Ground-state bootstrap of a soft mode with three components

On the whole of ℝ³, with ħ = 1, H = ½(p_x² + p_y² + p_z²) + V and
  V = −0.5(x² + y² + z²) − 0.1(x² + y² + z²)² − 0.25(x²y² + x²z² + y²z²) + 0.25(x² + y² + z²)³ + 0.25xyz.
Bound the ground energy E₀ on both sides.

Bounds, including derived ones, are rounded outwards (lower ones down, upper ones up). Widths, growth factors and percentages come from the printed numbers, and keep two significant digits.

Expanded, V = 0.25x⁶ + 0.75x⁴y² + 0.75x⁴z² + 0.75x²y⁴ + 1.5x²y²z² + 0.75x²z⁴ + 0.25y⁶ + 0.75y⁴z² + 0.75y²z⁴ + 0.25z⁶ − 0.1x⁴ − 0.45x²y² − 0.45x²z² − 0.1y⁴ − 0.45y²z² − 0.1z⁴ + 0.25xyz − 0.5x² − 0.5y² − 0.5z². The ground state is invariant under (y, z) → (−y, −z), (x, z) → (−x, −z), (y, z) → (z, y) and (x, y) → (y, x). The partial derivatives of V are
  V_x = 1.5x⁵ + 3x³y² + 3x³z² + 1.5xy⁴ + 3xy²z² + 1.5xz⁴ − 0.4x³ − 0.9xy² − 0.9xz² + 0.25yz − x
  V_y = 1.5x⁴y + 3x²y³ + 3x²yz² + 1.5y⁵ + 3y³z² + 1.5yz⁴ − 0.9x²y − 0.4y³ − 0.9yz² + 0.25xz − y
  V_z = 1.5x⁴z + 3x²y²z + 3x²z³ + 1.5y⁴z + 3y²z³ + 1.5z⁵ − 0.9x²z − 0.9y²z − 0.4z³ + 0.25xy − z
Stationarity, ⟨[H, O]⟩ = 0, gives
  O = xp_x: ⟨p_x²⟩ = 1.5⟨x⁶⟩ + 3⟨x⁴y²⟩ + 3⟨x⁴z²⟩ + 1.5⟨x²y⁴⟩ + 3⟨x²y²z²⟩ + 1.5⟨x²z⁴⟩ − 0.4⟨x⁴⟩ − 0.9⟨x²y²⟩ − 0.9⟨x²z²⟩ + 0.25⟨xyz⟩ − ⟨x²⟩
So E₀ = ⟨ε⟩, with ε = x⁶ + 3x⁴y² + 3x⁴z² + 3x²y⁴ + 6x²y²z² + 3x²z⁴ + y⁶ + 3y⁴z² + 3y²z⁴ + z⁶ − 0.3x⁴ − 1.35x²y² − 1.35x²z² − 0.3y⁴ − 1.35y²z² − 0.3z⁴ + 0.625xyz − x² − y² − z².

Every state has ⟨O†O⟩ ≥ 0, and the ground state also has ⟨O†[H, O]⟩ ≥ 0, as O cannot lower its energy. For O = ∂_x + W, with a polynomial W, these are ⟨P⟩ ≥ 0 and ⟨N⟩ ≥ 0, where
  P = xV_x + W² − W_x, N = ½V_xx − 2WV_x + 0.5|∇W|², and likewise in the other variables.

From below:
  O = ∂_x + 0.71x + 0.06yz + 0.5x³ + 0.41xy² + 0.41xz²: P₁ = 1.75x⁶ + 3.41x⁴y² + 3.41x⁴z² + 1.6681x²y⁴ + 3.3362x²y²z² + 1.6681x²z⁴ + 0.06x³yz + 0.0492xy³z + 0.0492xyz³ + 0.31x⁴ − 0.3178x²y² − 0.3178x²z² + 0.0036y²z² + 0.3352xyz − 1.9959x² − 0.41y² − 0.41z² − 0.71
  O = ∂_y + 0.71y + 0.06xz + 0.41x²y + 0.5y³ + 0.41yz²: P₂ = 1.6681x⁴y² + 3.41x²y⁴ + 3.3362x²y²z² + 1.75y⁶ + 3.41y⁴z² + 1.6681y²z⁴ + 0.0492x³yz + 0.06xy³z + 0.0492xyz³ − 0.3178x²y² + 0.0036x²z² + 0.31y⁴ − 0.3178y²z² + 0.3352xyz − 0.41x² − 1.9959y² − 0.41z² − 0.71
  O = ∂_z + 0.71z + 0.06xy + 0.41x²z + 0.41y²z + 0.5z³: P₃ = 1.6681x⁴z² + 3.3362x²y²z² + 3.41x²z⁴ + 1.6681y⁴z² + 3.41y²z⁴ + 1.75z⁶ + 0.0492x³yz + 0.0492xy³z + 0.06xyz³ + 0.0036x²y² − 0.3178x²z² − 0.3178y²z² + 0.31z⁴ + 0.3352xyz − 0.41x² − 0.41y² − 1.9959z² − 0.71
  ε − 0.5P₁ − 0.5P₂ − 0.5P₃ = 0.125x⁶ + 0.46095x⁴y² + 0.46095x⁴z² + 0.46095x²y⁴ + 0.9957x²y²z² + 0.46095x²z⁴ + 0.125y⁶ + 0.46095y⁴z² + 0.46095y²z⁴ + 0.125z⁶ − 0.0792x³yz − 0.0792xy³z − 0.0792xyz³ − 0.455x⁴ − 1.034x²y² − 1.034x²z² − 0.455y⁴ − 1.034y²z² − 0.455z⁴ + 0.1222xyz + 0.40795x² + 0.40795y² + 0.40795z² + 1.065
This is 1.05 plus a sum of squares, whose exact Gram blocks have sizes 5, 4, 4 and 5.
Hence E₀ ≥ 1.05.

From above:
  O = ∂_x + 2.9x: N₄ = −8.7x⁶ − 17.4x⁴y² − 17.4x⁴z² − 8.7x²y⁴ − 17.4x²y²z² − 8.7x²z⁴ + 6.07x⁴ + 9.72x²y² + 9.72x²z² + 0.75y⁴ + 1.5y²z² + 0.75z⁴ − 1.45xyz + 5.2x² − 0.45y² − 0.45z² + 3.705
  O = ∂_y + 2.9y: N₅ = −8.7x⁴y² − 17.4x²y⁴ − 17.4x²y²z² − 8.7y⁶ − 17.4y⁴z² − 8.7y²z⁴ + 0.75x⁴ + 9.72x²y² + 1.5x²z² + 6.07y⁴ + 9.72y²z² + 0.75z⁴ − 1.45xyz − 0.45x² + 5.2y² − 0.45z² + 3.705
  O = ∂_z + 2.9z: N₆ = −8.7x⁴z² − 17.4x²y²z² − 17.4x²z⁴ − 8.7y⁴z² − 17.4y²z⁴ − 8.7z⁶ + 0.75x⁴ + 1.5x²y² + 9.72x²z² + 0.75y⁴ + 9.72y²z² + 6.07z⁴ − 1.45xyz − 0.45x² − 0.45y² + 5.2z² + 3.705
  −ε − 0.15N₄ − 0.15N₅ − 0.15N₆ = 0.305x⁶ + 0.915x⁴y² + 0.915x⁴z² + 0.915x²y⁴ + 1.83x²y²z² + 0.915x²z⁴ + 0.305y⁶ + 0.915y⁴z² + 0.915y²z⁴ + 0.305z⁶ − 0.8355x⁴ − 1.791x²y² − 1.791x²z² − 0.8355y⁴ − 1.791y²z² − 0.8355z⁴ + 0.0275xyz + 0.355x² + 0.355y² + 0.355z² − 1.66725
This equals −2.14 + Σ vᵀGv, where the positive pivots of G's Gaussian elimination show that it is a sum of squares:
  v = (z², y², x², 1), G = [0.1665, 0.14765, 0.1505, −0.2635; 0.14765, 0.1665, 0.1505, −0.2635; 0.1505, 0.1505, 0.1665, −0.2645; −0.2635, −0.2635, −0.2645, 0.47275], pivots ≈ 0.17, 0.036, 0.022, 0.024
  v = (xz², xy², x³, yz, x), G = [0.337, 0.299, 0.288, 0, −0.52; 0.299, 0.337, 0.288, 0, −0.52; 0.288, 0.288, 0.305, 0, −0.501; 0, 0, 0, 0.0217, 0.01375; −0.52, −0.52, −0.501, 0.01375, 0.884], pivots ≈ 0.34, 0.072, 0.044, 0.022, 0.0045
  v = (yz², y³, x²y, y), G = [0.341, 0.287, 0.308, −0.527; 0.287, 0.305, 0.289, −0.501; 0.308, 0.289, 0.339, −0.526; −0.527, −0.501, −0.526, 0.882], pivots ≈ 0.34, 0.063, 0.047, 0.0042
  v = (z³, y²z, x²z, z), G = [0.305, 0.287, 0.289, −0.501; 0.287, 0.341, 0.308, −0.527; 0.289, 0.308, 0.339, −0.526; −0.501, −0.527, −0.526, 0.882], pivots ≈ 0.31, 0.071, 0.047, 0.0042
Hence E₀ ≤ 2.14.

Give weight 1 to x, y and z and weight 3 to each momentum. Both conditions, for all O up to a total weight, and stationarity, for products of two such O, form a semidefinite program in the moments. Its least and greatest ⟨H⟩ bound E₀, and its duals are checked exactly. The width between the bounds is relative to the zero-point energy, E₀ − min V ≈ 1.66.

constraints | free moments | lower | upper | width | seconds
⟨V⟩ with position moments only | 8 | −0.4966 | none | — | 0.03
weight 3, without ⟨O†[H, O]⟩ ≥ 0 | 8 | 1.066 | none | — | 0.05
weight 3 (23 operators) | 11 | 1.066 | 1.88 | 0.49 | 0.08
weight 4 (47 operators) | 22 | 1.111 | 1.194 | 0.050 | 0.2
weight 5 (86 operators) | 38 | 1.1586 | 1.1654 | 0.0041 | 0.5
weight 6 (150 operators) | 59 | 1.16206 | 1.16232 | 1.6×10⁻⁴ | 1
weight 7 (249 operators) | 92 | 1.16218654 | 1.16218684 | 1.8×10⁻⁷ | 4

Trial states give E₀ ≤ 1.210 (Hartree product) and E₀ ≤ 1.1621892 (24 oscillator states a variable). The bootstrap's upper bound passes the first at weight 4.

With constraints left out at weight 5, each bound's distance from the opposite end of the best interval, [1.16218654, 1.16218684], grows by the factor in brackets:

restriction | lower | upper
momenta appear in no product | 1.149 (×3.7) | 1.84 (×210)
no O above weight 3 mixes variables | 1.109 (×15) | 1.72 (×170)
⟨O†O⟩ only without momenta | 0.34 (×230) | 1.36 (×62)
⟨O†[H, O]⟩ ≥ 0 only to weight 4, stationarity kept | 1.1586 (×1.0) | 1.183 (×6.5)
⟨O†O⟩ only to weight 4 | 1.118 (×12) | 1.191 (×9.0)

The same constraints bound other means. The further columns are uncertified.

mean of | certified at weight 5 | a loose optimum at weight 3, without ⟨O†[H, O]⟩ ≥ 0 | Hartree product state
x² | [0.3409, 0.3433] | 0.34 | 0.33
x²y² | [0.1026, 0.1044] | 0.12 | 0.11
x⁴ | [0.3032, 0.3074] | 0.33 | 0.28
p_x² | [0.7898, 0.7927] | 0.75 | 0.81

The covariance of x² and y² is in [−0.0153, −0.0118], so they are anticorrelated. The variance of x is at least 0.34, so the dipole sum rule makes its polarizability at least 4 × 0.34² ≥ 0.462. A Gaussian with variances 0.3, 0.3 and 0.3 gives E₀ ≤ 1.307, above the best upper bound by 8.7% of the zero-point energy.